Handy–Bessis bounds for a linear rotor in the potential −25 cos θ − 50 cos²θ, with M = 0

A linear rigid rotor at an angle θ to a field has H = J² + V, with V = −25 cos θ − 50 cos²θ, in units of its rotational constant. Its angular momentum about the field is M = 0, and J is not truncated. Bound the lowest level of this sector, E₀.

Bounds, including derived ones, are rounded outwards (lower ones down, upper ones up). Widths and widening factors come from the printed numbers, and keep two significant digits.

Let z = cos θ, with a prime for d/dz. The lowest state has no node, so μₜ = ∫zᵗψ dz are the moments of a positive measure. For a test function h, (H − E)h = R with
  R = (z² − 1)h″ + 2zh′ + (−50z² − 25z − E)h.
At E = E₀, ∫Rψ dz = 0. Taking h = zᵗ gives
  −50μₜ₊₂ − 25μₜ₊₁ + [t(t + 1) − E]μₜ − t(t − 1)μₜ₋₂ = 0
With μ₀ = 1, in terms of E and μ₁,
  μ₂ = −0.02E − 0.5μ₁
  μ₃ = 0.01E + 0.29μ₁ − 0.02Eμ₁
  μ₄ = (−200 − 37E + 2E² − 1025μ₁ + 100Eμ₁)/5000
  μ₅ = (200 + 61E − 4E² + 521μ₁ − 206Eμ₁ + 4E²μ₁)/10000
  μ₆ = (−13000 − 205E + 254E² − 4E³ + 5975μ₁ + 11200Eμ₁ − 300E²μ₁)/500000

Their Hankel matrix must be positive, also when weighted by 1 − z². For instance,
  μ₂ − μ₁² = −0.02E − 0.5μ₁ − μ₁² ≥ 0
  μ₂μ₄ − μ₃² = (100E + 6E² − E³ + 2500μ₁ + 250Eμ₁ − 25E²μ₁ + 2300μ₁² + 200Eμ₁² − 50E²μ₁²)/125000 ≥ 0
Where that fails, some h has R > 0, which the integral above forbids at E₀. At E = −68,
  h = z² − 1.4z + 0.55
  h′ = 2z − 1.4
  h″ = 2
  R = −50z⁴ + 45z³ + 81.5z² − 111.75z + 35.4
R is positive for −1 < z < 1. As h > 0 too, the local energy E + R/h exceeds E, and E₀ > −68 (Barta).
At E = −60.4,
  h = z⁶ − 3z⁵ + 3.9z⁴ − 2.76z³ + 1.17z² − 0.302z + 0.04102
  h′ = 6z⁵ − 15z⁴ + 15.6z³ − 8.28z² + 2.34z − 0.302
  h″ = 30z⁴ − 60z³ + 46.8z² − 16.56z + 2.34
  R = −50z⁸ + 125z⁷ − 17.6z⁶ − 230.7z⁵ + 294.06z⁴ − 153.974z³ + 36.387z² − 3.3103z + 0.137608
R is positive for −1 < z < 1. Also h > 0, so E₀ > −60.4.
At E = −56,
  h = −z⁴ − 3z³ + 7z² − 4.7z + 1.11
  h′ = −4z³ − 9z² + 14z − 4.7
  h″ = −12z² − 18z + 14
  R = 50z⁶ + 175z⁵ − 351z⁴ − 144z³ + 508z² − 282.35z + 48.16
R is positive for −1 < z < 1, with minimum 0.013 at z ≈ 0.866. Here h changes sign at z ≈ 0.669. Kept only where h < 0, so that hR < 0, the test function is a trial state of energy below E, so E₀ < −56.
At E = −59.6,
  h = −z⁶ + 4z⁴ − 6z³ + 3.9z² − 1.3z + 0.198
  h′ = −6z⁵ + 16z³ − 18z² + 7.8z − 1.3
  h″ = −30z⁴ + 48z² − 36z + 7.8
  R = 50z⁸ + 25z⁷ − 301.6z⁶ + 200z⁵ + 303.4z⁴ − 462.1z³ + 230.44z² − 49.03z + 4.0008
R is positive for −1 < z < 1, with minimum 0.0022 at z ≈ 0.938. Here h changes sign at z ≈ 0.579, so E₀ < −59.6.
The table has the best bounds found as more moments are used, each with an exactly checked h. Diagonalization guides the search for E. The interval's width is relative to the first excitation energy in this sector, E₁ − E₀ ≈ 27.9.

moments up to | matrix size | E₀ | width | seconds
z² | 2 | [−76, 4] | 2.9 | 0.03
z⁴ | 3 | [−66, −8] | 2.1 | 0.04
z⁶ | 4 | [−61.6, −57.2] | 0.16 | 0.03
z⁸ | 5 | [−60.35, −59.78] | 0.020 | 0.04
z¹⁰ | 6 | [−60.139, −60.077] | 0.0022 | 0.04
z¹² | 7 | [−60.1138, −60.1084] | 1.9×10⁻⁴ | 0.05
z¹⁴ | 8 | [−60.11146, −60.11107] | 1.4×10⁻⁵ | 0.07
z¹⁶ | 9 | [−60.111284, −60.111262] | 7.9×10⁻⁷ | 0.08
z²⁰ | 11 | [−60.1112733, −60.1112731] | 7.2×10⁻⁹ | 0.1

With moments up to z⁸: leaving out the matrix weighted by 1 − z² widens the interval to [−114, −49], by a factor of 110.

Let E* be the lowest level for M = 1. With test functions (1 − z²)^(1/2) h,
  R = (z² − 1)h″ + 4zh′ + (−50z² − 25z + 2 − E)h
  −50μₜ₊₂ − 25μₜ₊₁ + [(t + 1)(t + 2) − E]μₜ − t(t − 1)μₜ₋₂ = 0
  μ₂ = 0.04 − 0.02E − 0.5μ₁
  μ₃ = −0.02 + 0.01E + 0.37μ₁ − 0.02Eμ₁
  μ₄ = (−102 − 53E + 2E² − 1525μ₁ + 100Eμ₁)/5000
At E = −46,
  h = z⁶ − 2z⁵ + 1.7z⁴ − 0.72z³ + 0.22z² − 0.064z + 0.0143
  h′ = 6z⁵ − 10z⁴ + 6.8z³ − 2.16z² + 0.44z − 0.064
  h″ = 30z⁴ − 40z³ + 20.4z² − 4.32z + 0.44
  R = −50z⁸ + 75z⁷ + 67z⁶ − 182.5z⁵ + 106.2z⁴ − 9.82z³ − 6.755z² + 0.6345z + 0.2464
R is positive for −1 < z < 1, with minimum 0.0024 at z ≈ 0.775. Also h > 0, so E* > −46.
At E = −44,
  h = −z⁶ − 4z⁵ + 10z⁴ − 9.3z³ + 4.3z² − 1.2z + 0.196
  h′ = −6z⁵ − 20z⁴ + 40z³ − 27.9z² + 8.6z − 1.2
  h″ = −30z⁴ − 80z³ + 120z² − 55.8z + 8.6
  R = 50z⁸ + 225z⁷ − 500z⁶ − 129z⁵ + 787.5z⁴ − 562.7z³ + 141z² − 9.1z + 0.416
R is positive for −1 < z < 1, with minimum 0.0051 at z ≈ 0.577. Here h changes sign at z ≈ 0.476, so E* < −44.
Moments up to z²⁰ put E* in [−45.1663568, −45.1663566], and E* − E₀ in [14.9449163, 14.9449167].